When does the well e^(−r) + 12r²e^(−3r) first bind in the s wave? Pointwise and averaged bounds

Take H = −∇² − g v(r) (ħ = 1, mass ½) in the continuum in three dimensions, with v(r) = e^(−r) + 12r²e^(−3r). Bound states with ℓ = 0 appear at g = g₁, g₂, …. Write the radial function at zero energy as f/r, and bound g₁ by iterating from f₀ = 1. Compare the start 1 − e^(−r), and the case of v multiplied by e^(−r).

Bounds are rounded outwards (lower ones down, upper ones up), and Temple's parameter ρ is rounded down. Errors and gaps come from the printed numbers.

Let h = Gf be the bounded solution of −h″ = v f with h(0) = 0. G has a positive kernel and eigenvalues 1/gⱼ, so g₁ lies between the extremes of f/Gf for any positive f (Collatz–Wielandt). Put fₙ₊₁ = Gfₙ.

v f₀ = e^(−r) + 12r²e^(−3r)
f₁ = 17/9 − e^(−r) − (8/9 + 16r/9 + 4r²/3)e^(−3r)
f₀/f₁ has its minimum 1/(17/9) = 9/17 ≈ 0.52941 at r = ∞, and diverges at r = 0.
v f₁ = 17e^(−r)/9 − e^(−2r) + 68r²e^(−3r)/3 − (8/9 + 16r/9 + 40r²/3)e^(−4r) − (32r²/3 + 64r³/3 + 16r⁴)e^(−6r)
f₂ = 10645/3888 − 17e^(−r)/9 + e^(−2r)/4 − (136/81 + 272r/81 + 68r²/27)e^(−3r) + (61/144 + 17r/18 + 5r²/6)e^(−4r) + (38/243 + 56r/81 + 4r²/3 + 32r³/27 + 4r⁴/9)e^(−6r)
f₁/f₂ has its minimum (17/9)/(10645/3888) = 7344/10645 ≈ 0.68990 at r = ∞, and has its maximum, from the slopes, (17/9)/(671/324) = 612/671 ≈ 0.91207 at r = 0. Then f₃ and f₄ are found in the same way, but not written out.

G is symmetric, so aᵢ₊ⱼ = ∫₀^∞ v fᵢ fⱼ dr depends only on i + j, and each aₖ/aₖ₊₁ is a Rayleigh quotient above g₁.
a₀ = 1 + 8/9 = 17/9 ≈ 1.888889
a₁ = 17/9 − 1/2 + 136/81 − 2/9 − 1/9 − 5/12 − 8/81 − 8/81 − 4/81 = 671/324 ≈ 2.070988, a₀/a₁ = 612/671 ≈ 0.9120715
a₂ ≈ 2.7545882, a₁/a₂ ≈ 0.7518320
a₃ ≈ 3.7289833, a₂/a₃ ≈ 0.7386968
a₄ ≈ 5.0607350, a₃/a₄ ≈ 0.7368462

Temple's inequality needs a number ρ ≤ g₂. Here Tr G = ∫ r v dr = 17/9 ≈ 1.8889, so g₁ ≤ a₁/a₂ ≤ 0.7519 gives g₂ ≥ 1/(17/9 − 1/0.7519) ≥ 1.78. With ρ = 1.78, g₁ ≥ (ρaₖ₊₁ − aₖ)/(ρaₖ₊₂ − aₖ₊₁) if the numerator is positive, and k = 0 gives about 1.79747/2.83218. The row for fₙ gives the extremes of fₙ₋₁/fₙ, and then Temple's lower and Rayleigh's upper bound from the unrounded moments up to a₂ₙ, each pair with its relative gap.

iterate | least ratio | greatest | gap/g₁ | Temple | Rayleigh | gap/g₁
f₁ | 0.529 | none | open | 0.634 | 0.752 | 16%
f₂ | 0.689 | 0.913 | 30% | 0.73553 | 0.73685 | 0.18%
f₃ | 0.7274 | 0.752 | 3.3% | 0.736472 | 0.7365064 | 0.0047%
f₄ | 0.7348 | 0.7387 | 0.53% | 0.73649621 | 0.73649715 | 0.00013%

A validated node count gives 0.736496882 < g₁ < 0.736496883, and g₂ ≈ 4.410. Measured from the middle of that interval, the last step divided the least ratio's error by 5.4 and Rayleigh's by 36. Knowing g₂ ≥ 4.41 would raise Temple's bound at f₂ to 0.736474, and cut its error from 0.13% to 0.0031%.

Starting instead from f₀ = 1 − e^(−r):
v f₀ = e^(−r) − e^(−2r) + 12r²e^(−3r) − 12r²e^(−4r)
f₁ = 391/288 − e^(−r) + e^(−2r)/4 − (8/9 + 16r/9 + 4r²/3)e^(−3r) + (9/32 + 3r/4 + 3r²/4)e^(−4r)
f₀/f₁ has an interior minimum just above 0.716 at r ≈ 1.7, and has its maximum, from the slopes, 1/(73/72) = 72/73 ≈ 0.98630 at r = 0. Then f₂ is found in the same way, but not written out.
a₀ = 1 − 1 + 1/3 + 8/9 − 3/4 + 24/125 = 2989/4500 ≈ 0.6642222
a₁ ≈ 0.90020752, a₀/a₁ ≈ 0.7378546
a₂ ≈ 1.2220199, a₁/a₂ ≈ 0.7366554
So a₁/a₂ gives g₁ ≤ 0.73666, an error of 0.022% instead of 2.1%, and f₁/f₂ lies between 0.7330 and 0.750, a gap of 2.3% instead of 30%.

For v multiplied by e^(−r), from f₀ = 1:
v f₀ = e^(−2r) + 12r²e^(−4r)
f₁ = 17/32 − e^(−2r)/4 − (9/32 + 3r/4 + 3r²/4)e^(−4r)
f₀/f₁ has its minimum 1/(17/32) = 32/17 ≈ 1.8824 at r = ∞, and diverges at r = 0.
v f₁ = 17e^(−2r)/32 − (1/4 − 51r²/8)e^(−4r) − (9/32 + 3r/4 + 15r²/4)e^(−6r) − (27r²/8 + 9r³ + 9r⁴)e^(−8r)
f₂ = 64535/294912 − 17e^(−2r)/128 − (137/1024 + 51r/128 + 51r²/128)e^(−4r) + (37/1152 + 13r/144 + 5r²/48)e^(−6r) + (513/32768 + 189r/2048 + 243r²/1024 + 9r³/32 + 9r⁴/64)e^(−8r)
f₁/f₂ has its minimum (17/32)/(64535/294912) = 156672/64535 ≈ 2.4277 at r = ∞, and has its maximum, from the slopes, (7/8)/(9841/36864) = 32256/9841 ≈ 3.2777 at r = 0.
a₀ = 1/2 + 3/8 = 7/8 = 0.875
a₁ = 17/64 − 1/16 + 51/256 − 3/64 − 1/48 − 5/144 − 27/2048 − 27/2048 − 27/4096 = 9841/36864 ≈ 0.2669542, a₀/a₁ = 32256/9841 ≈ 3.277716
a₂ ≈ 0.10138293, a₁/a₂ ≈ 2.633128
a₃ ≈ 0.039238956, a₂/a₃ ≈ 2.583732
a₄ ≈ 0.015225783, a₃/a₄ ≈ 2.577139
Tr G = 17/32 = 0.53125 and g₁ ≤ a₁/a₂ ≤ 2.634 allow ρ = 6.59. Temple's quotient at f₂ is about 0.157202/0.0610990, so the moments give 2.5729 ≤ g₁ ≤ 2.5772, while f₁/f₂ lies between 2.42 and 3.28. These gaps are 0.17% and 33% of the node count's g₁ ≈ 2.576.